Consistent marginals for the spin-½ compass dimerized J₁–J₂ chain

Each cell n ∈ ℤ has spins aₙ and bₙ of length ½ (ħ = 1), and

H = Σₙ [−aˣₙbˣₙ + bᶻₙaᶻₙ₊₁ + 0.5 (aʸₙaʸₙ₊₁ + bʸₙbʸₙ₊₁)].

Bound the ground-state energy per cell, e, by requiring a cluster's density matrix to look translation invariant.

Gaps and percentages come from the printed, rounded numbers, unless stated otherwise.

On the consecutive sites a₁, b₁, a₂, b₂, a₃, b₃, a₄ (written a₁…a₄), sharing each term equally among its copies gives

K = −(1/3) (aˣ₁bˣ₁ + aˣ₂bˣ₂ + aˣ₃bˣ₃) + (1/3) (bᶻ₁aᶻ₂ + bᶻ₂aᶻ₃ + bᶻ₃aᶻ₄) + (1/6) (aʸ₁aʸ₂ + aʸ₂aʸ₃ + aʸ₃aʸ₄) + (1/4) (bʸ₁bʸ₂ + bʸ₂bʸ₃),

whose translates add up to H. The sectors of K begin at −0.39508 for even parity of the number of steps down from all spins up and −0.39508 for odd. So e ≥ −0.39508 (bounds are verified and rounded outwards). Averaged over translations, the true state has the same reduced density matrix (marginal) on a₁…a₃ and a₂…a₄, and minimizing ⟨K⟩ under that condition raises the bound to −0.38517. To see what matters, each row below requires one more operator to have the same mean on all its copies in the cluster. Each was picked for its gain and simplicity, from up to 13 tried at that step.

operator | copies' means in the previous optimal density matrix | e ≥ | part of the full gain so far | lost if only this row is dropped (from unrounded values)
aˣₙbˣₙ | 0.168, 0.121, 0.113 | −0.39086 | 43% | 49%
bᶻₙaᶻₙ₊₁ | −0.125, −0.113, −0.161 | −0.38658 | 86% | 49%
aʸₙaʸₙ₊₁ | −0.137, −0.121, −0.137 | −0.38589 | 93% | 7%
aʸₙbʸₙaᶻₙ₊₁aᶻₙ₊₂ | 0.012, 0.007 | −0.38570 | 95% | 0.9%
aˣₙaˣₙ₊₁bʸₙ₊₁aʸₙ₊₂ | 0.007, 0.012 | −0.38559 | 96% | 1%
aᶻₙbᶻₙ₊₁ | −0.048, −0.053 | −0.38558 | 96% | 0.3%
aˣₙbᶻₙaˣₙ₊₁aᶻₙ₊₂ | −0.005, −0.003 | −0.38552 | 96% | 0.5%

The multipliers of these conditions add terms that cancel between translates. Rounded, they give the certificate

K′ = −0.15 aˣ₁bˣ₁ − 0.5 aˣ₂bˣ₂ − 0.35 aˣ₃bˣ₃ + 0.35 bᶻ₁aᶻ₂ + 0.5 bᶻ₂aᶻ₃ + 0.15 bᶻ₃aᶻ₄ + 0.15 aʸ₁aʸ₂ + 0.2 aʸ₂aʸ₃ + 0.15 aʸ₃aʸ₄ + 0.25 bʸ₁bʸ₂ + 0.25 bʸ₂bʸ₃ + 0.05 aʸ₁bʸ₁aᶻ₂aᶻ₃ − 0.05 aʸ₂bʸ₂aᶻ₃aᶻ₄ − 0.05 aˣ₁aˣ₂bʸ₂aʸ₃ + 0.05 aˣ₂aˣ₃bʸ₃aʸ₄ − 0.05 aˣ₁bᶻ₁aˣ₂aᶻ₃ + 0.05 aˣ₂bᶻ₂aˣ₃aᶻ₄.

The multiplier of aᶻₙbᶻₙ₊₁ rounds to zero. The sectors of K′ begin at −0.385823 for even parity and −0.385823 for odd. So e ≥ −0.38583. The last row's −0.38552 uses the multipliers before rounding, and the full −0.38517 uses all the conditions, in separate certificates.

Matrix-product states of bond dimension χ give e ≤ −0.347 (χ = 2), −0.368 (χ = 4), −0.371 (χ = 8) and −0.372 (χ = 16 to 32). The best product state found has −0.250, so the correlation energy is about 0.122. The table's three lower bounds impose no condition, equal means for the terms of H, and equal marginals. The gap from the third to −0.372 is given relative to the correlation energy.

best cluster tried of each length | states | no condition | terms of H | marginals | gap | time
a₁…b₂ | 16 | −0.434 | −0.434 | −0.434 | 51% | 0.5 s
a₁…a₃ | 32 | −0.404 | −0.398 | −0.398 | 21% | 0.03 s
a₁…b₃ | 64 | −0.407 | −0.397 | −0.397 | 20% | 0.05 s
a₁…a₄ | 128 | −0.39508 | −0.38589 | −0.38517 | 11% | 0.1 s
a₁…b₄ | 256 | −0.397 | −0.3857 | −0.38517 | 11% | 0.9 s

Hence −0.38517 ≤ e ≤ −0.372. The lower bound comes from the marginals on a₁…a₄, by a separate certificate that is not printed. On a₁…b₄, operators outside H close 4% of the gap left at −0.3857.

uncertified mean | optimum on 7 spins | on 8 | trial state
aˣₙbˣₙ | 0.128 | 0.128 | 0.119
bᶻₙaᶻₙ₊₁ | −0.128 | −0.128 | −0.119
aʸₙaʸₙ₊₁ | −0.130 | −0.130 | −0.134
bʸₙbʸₙ₊₁ | −0.130 | −0.130 | −0.134
aʸₙbʸₙaᶻₙ₊₁aᶻₙ₊₂ | 0.004 | 0.004 | 0.006
aˣₙaˣₙ₊₁bʸₙ₊₁aʸₙ₊₂ | 0.004 | 0.004 | 0.006
aᶻₙbᶻₙ₊₁ | −0.037 | −0.037 | −0.031
aˣₙbᶻₙaˣₙ₊₁aᶻₙ₊₂ | −0.002 | −0.002 | −0.002

The optimum has entropy 1.00 bits on a₁…a₄ but 2.31 on a₁…a₃, a drop that no translation-invariant state can have. On a₁…b₄ the drop is 1.8 bits.

With coefficient g on O = aʸₙaʸₙ₊₁ + bʸₙbʸₙ₊₁, equal marginals within a₁…a₄ and freshly optimized trial states with χ ≤ 16 give:

g | e ≥ | e ≤ | product state | gap | ⟨O⟩ at the optimum | in the trial state
0.25 | −0.3395 | −0.3295 | −0.2500 | 13% | −0.109 | −0.096
0.5 | −0.38517 | −0.372 | −0.250 | 11% | −0.260 | −0.269
0.75 | −0.4656 | −0.4575 | −0.3750 | 9.8% | −0.372 | −0.392
1 | −0.5665 | −0.5621 | −0.5000 | 7.1% | −0.428 | −0.438
1.5 | −0.7931 | −0.7915 | −0.7500 | 3.9% | −0.470 | −0.472